The 6hπ level of PH¹⁵⁺ at R = 1.2 bohr

An electron in ℝ³ has H = −½Δ − 15/r_A − 1/r_B in atomic units, with A and B fixed 1.2 apart. In ξ = (r_A+r_B)/1.2 and η = (r_B−r_A)/1.2, 6hπ has axial angular momentum m = 1, no node in ξ and 4 nodes in η. We enclose the 6hπ eigenvalue E.

Bounds are rounded outwards (lower ones down, upper ones up). Gaps and percentages come from the printed numbers, unless stated otherwise.

At R = 0 the level is the 6h state of charge 16, at −32/9. 2pπ, 3dπ, 4fπ, 5gπ and 6hπ never cross, so at large R they end at −225/8 (n = 2 on A), −25/2 (n = 3 on A), −225/32 (n = 4 on A), −9/2 (n = 5 on A) and −25/8 (n = 6 on A), 6hπ with parabolic numbers n₁ = 0, n₂ = 4. The united-atom series −32/9 − (32/1287)R² estimates −3.5914, without proof.

With E = −(25/18)p², 2r_Ar_B(H−E) splits into
X = −∂(ξ²−1)∂ + 1/(ξ²−1) + p²(ξ²−1) − 19.2ξ on ξ > 1 and Y = −∂(1−η²)∂ + 1/(1−η²) + p²(1−η²) − 16.8η on |η| < 1.
Let α be X's lowest eigenvalue, and β Y's fifth. Both grow with p, and they cancel at the p of 6hπ. So any p and λ with α ≥ λ ≥ −β prove E ≥ −(25/18)p², and the reverse inequalities prove the reverse.

For a lower bound take p = 1.65 and λ = −32, and put ν = 19.2/2p = 64/11 and x = 3.3(ξ−1). Expand in Laguerre functions, f = √x e^(−x/2) Σ cₖLₖ⁽¹⁾(x), whose squared norms go as the binomials C(k+1,1). X is the diagonal 6.6(k+1) − ν(ν−1) − 19.2, plus D†D with D = x d/dx + x/2 − 53/11, minus 1.65/(x+6.6). D†D is a sum of squares that link neighbouring k. The last term is −1/4 plus more squares, since f²x/(x+6.6) is the minimum of (f−d)² + xd²/6.6 over a second series d with coefficients dₖ. Dropping the squares that reach k ≥ 3 can only lower X + 32. It leaves a diagonal tail ≥ 10.9 and this form, exact in the proof and rounded here:
−8.883c₀² − 4.566c₁² + 12.95c₂² + (4.318c₀ + 2c₁)² + 2(3.318c₁ + 3c₂)² + 0.25(c₀ − d₀)² + 0.5(c₁ − d₁)² + 0.75(c₂ − d₂)² + 0.07576(d₀ − d₁)² + 0.2273(d₁ − d₂)².
Gaussian elimination, here and below on the exact form, gives the pivots 0.326 (d₀), 9.82 (c₀), 0.785 (d₁), 14.1 (c₁), 0.910 (d₂), 3.24 (c₂). Each negative one counts an eigenvalue under λ, and with no negative pivot, α ≥ −32.

On series Σ (2l+1)uₗPₗ⁽¹⁾(η) of associated Legendre functions, Y − 32 has the form Σ C(l+1,2)[(2l+1)(l²+l−48.8)uₗ² + 16.8(l+2)(uₗ−uₗ₊₁)² + 2.7225(l+2)(l+3)(uₗ−uₗ₊₂)²/(2l+3)]. Dropping the squares that reach l ≥ 9 leaves a tail ≥ 41.2 and this symmetric 8×8 band matrix:
l | diagonal | to l+1 | to l+2 | pivot
1 | −83.47 | −50.4 | −6.534 | −83.5
2 | −366.7 | −201.6 | −23.34 | −336
3 | −779.0 | −504 | −54.45 | −662
4 | −952.7 | −1008 | −104.0 | −588
5 | −99.63 | −1764 | −175.9 | 1497
6 | 3108 | −2822 | −274.4 | 1432
7 | 10256 | −4234 | – | 3908
8 | 18706 | – | – | 12733
With 4 negative pivots, β ≥ 32 and E ≥ −(25/18)(1.65)² ≥ −3.79.

For an upper bound keep every square, but set the coefficients with k ≥ 3 or l ≥ 9 to zero, which can only raise α and β. At p = 1.57, λ = −32.5 and ν = 960/157, X + 32.5 gives
−11.94c₀² − 11.33c₁² + 1.847c₂² + (4.615c₀ + 2c₁)² + 2(3.615c₁ + 3c₂)² + 3(2.615c₂)² + 0.25(c₀ − d₀)² + 0.5(c₁ − d₁)² + 0.75(c₂ − d₂)² + 0.07962(d₀ − d₁)² + 0.2389(d₁ − d₂)² + 0.4777d₂²,
which is about −5.0 at (d₀, c₀, d₁, c₁, d₂, c₂) = (0, −2, 1, 2, 0, −1), so α < −32.5. Y − 32.5 gives Σ C(l+1,2)[(2l+1)(l²+l−49.3)uₗ² + 16.8(l+2)(uₗ−uₗ₊₁)² + 2.4649(l+2)(l+3)(uₗ−uₗ₊₂)²/(2l+3)]:
l | diagonal | to l+1 | to l+2 | pivot
1 | −85.58 | −50.4 | −5.916 | −85.6
2 | −376.4 | −201.6 | −21.13 | −347
3 | −805.8 | −504 | −49.30 | −692
4 | −1010 | −1008 | −94.11 | −659
5 | −203.9 | −1764 | −159.3 | 1236
6 | 2936 | −2822 | −248.5 | 814
7 | 10395 | −4234 | – | −921
8 | 24936 | – | – | 53762
With 5 negative pivots, β < 32.5 and E < −3.42.

Keeping N Laguerre and L Legendre terms, and tuning p, gives these bounds on E. The spreads are the distances between the two bounds on α, and on β, at the true p.
N | L | α spread | β spread | lower | upper | gap/(−E) | time
0 | 0 | – | – | −13.7 | none | – | 5 ms
2 | 6 | 8 | 4 | −4.43 | −2.85 | 44% | 8 ms
3 | 8 | 2 | 0.07 | −3.70 | −3.49 | 5.8% | 9 ms
4 | 8 | 0.08 | 0.07 | −3.606 | −3.587 | 0.53% | 8 ms
5 | 10 | 0.0003 | 0.0001 | −3.593060 | −3.593013 | 0.0013% | 9 ms
6 | 12 | 9×10⁻⁷ | 3×10⁻⁸ | −3.59303354 | −3.59303342 | 3.3×10⁻⁶% | 9 ms
The first row, with no squares, solves 4p + 9.6/p − 92.16/p² = 6.25. With long cuts but one whole group of squares omitted, the bound is −8.46 without 16.8(1−η) (135% too low), −4.91 without D†D (37% too low), −3.76 without p²(1−η²) (4.6% too low) and −3.609 without the differences of the dₖ (0.44% too low). The estimate −3.5914 was 0.045% too high.

Uncertified, the eigenfunctions of X and Y for 6hπ have ⟨ξ⟩ = 3.400, ⟨ξ²⟩ = 12.56, ⟨η⟩ = −0.128 and ⟨η²⟩ = 0.489. So ⟨1/r_A⟩ = (5/3)(3.400 − 0.128)/(12.56 − 0.489) = 0.452, ⟨1/r_B⟩ = (5/3)(3.400 + 0.128)/(12.56 − 0.489) = 0.487. Their unrounded values give ⟨−½Δ⟩ = 3.67 and, by the virial theorem, dE/dR = −0.064.

Stretching PH¹⁵⁺ in 6hπ, cuts that reach a gap of 0.01% before rounding give:
R | p | N | L | E
0.6 | 0.80 | 5 | 8 | [−3.5648, −3.5644]
1.2 | 1.6 | 5 | 10 | [−3.5931, −3.5930]
2 | 2.7 | 5 | 11 | [−3.6567, −3.6565]
3 | 4.1 | 4 | 13 | [−3.6815, −3.6812]
5 | 6.6 | 4 | 16 | [−3.4657, −3.4656]
10 | 13 | 3 | 22 | [−3.2547, −3.2545]
At R = 3 the level is below both its limits, so neither −32/9 nor −25/8 bounds it from below.